Frustrating spins 2 and 7/2 on an octahedron

Sites 1, 3, 4 have spin s = 2; sites 2, 5, 6 have spin s = 7/2. H = Σ J Sᵢ·Sⱼ over 12 bonds:
J = 2 on 1–3, 1–4, 2–3, 3–6, 4–5, 4–6
J = −1 on 2–5, 2–6, 5–6
J = x on 1–2, 1–5, 3–4
As x rises from 0, bound the first point x* at which the ground state's total spin changes.

Bounds are rounded outwards (lower ones down, upper ones up), and the intercepts and slopes of the states' lines are rounded up. Percentages come from the printed bounds.

Write H = A + xB. For x ≤ 0, Lieb–Mattis applies to the sublattices {1,2,5,6} and {3,4}, of spins 2 + 3×7/2 = 25/2 and 2×2 = 4, so S = 17/2. Let E be the lowest energy with S = 17/2, and F that of the other 16 sectors. Certified diagonalization (0.6 s) gives, at x = 0:
S | multiplets | energy ≥ | slope ⟨B⟩ ≤
9/2 | 665 | −83.731 | −11.846
11/2 | 645 | −92.364 | −5.831
13/2 | 581 | −100.500 | 1.125
15/2 | 490 | −108.275 | 8.990
17/2 | 387 | −115.784 | 17.742
19/2 | 285 | −102.228 | 17.701
21/2 | 195 | −87.207 | 17.659
23/2 | 123 | −70.695 | 17.629
The 9 sectors left out have energy ≥ −70.660.

Split B into solvable pieces, with S(…) summing spins:
  S₁·S(2,5) ≥ −2×(7 + 1) = −16
  S₃·S₄ ≥ −2×(2 + 1) = −6
So B ≥ −16 − 6 = −22. By Weyl, F ≥ −108.275 − 22x while E's state at x = 0 gives E ≤ −115.783 + 17.742x, so x* ≥ 7.508/39.742 ≥ 0.188.

E and F are concave, so they lie above their chords and below their states' lines ⟨A⟩ + x⟨B⟩. The spin holds while one of E's lines is under F's chords, and has changed once one of F's lines is under E's chords. A coarse scan first finds the spin changed at x = 1, so start there.
x = 1: E ≥ −98.154 with line −115.604 + 17.451x, and F ≥ −99.697 (S = 13/2) with line −100.191 + 0.496x.
  −115.604 + 17.451x minus F's chord is −7.329 at 0 and 1.544 at 1, so x* ≥ 1×7.329/8.873 ≥ 0.825.
  S = 15/2's line from x = 0, −108.274 + 8.99x, minus E's chord is 7.51 at 0 and −1.13 at 1, so x* ≤ 1×7.51/8.64 ≤ 0.870.
x = 0.85: E ≥ −100.778 with line −115.676 + 17.529x, and F ≥ −100.832 (S = 15/2) with line −108.079 + 8.527x.
  −115.676 + 17.529x minus F's chord is −7.401 at 0 and 0.05565 at 0.85, so x* ≥ 0.85×7.401/7.45665 ≥ 0.8436.
  −108.079 + 8.527x minus E's chord is 7.705 at 0 and −0.05305 at 0.85, so x* ≤ 0.85×7.705/7.75805 ≤ 0.8442.

So 0.8436 ≤ x* ≤ 0.8442. The width is 0.071% of the lower end, and Weyl's bound reached 22% of that end. To first order in x, S = 15/2 would cross at (−108.275 + 115.784)/(17.742 − 8.99) ≈ 0.858. Classical spins start to cant near 0.822. Further diagonalization finds a ground state with S = 15/2 at x = 0.846; S = 13/2 at x = 1; S = 9/2 at x = 1.5 and 2; S = 11/2 at x = 3; S = 13/2 at x = 5; S = 15/2 at x = 10.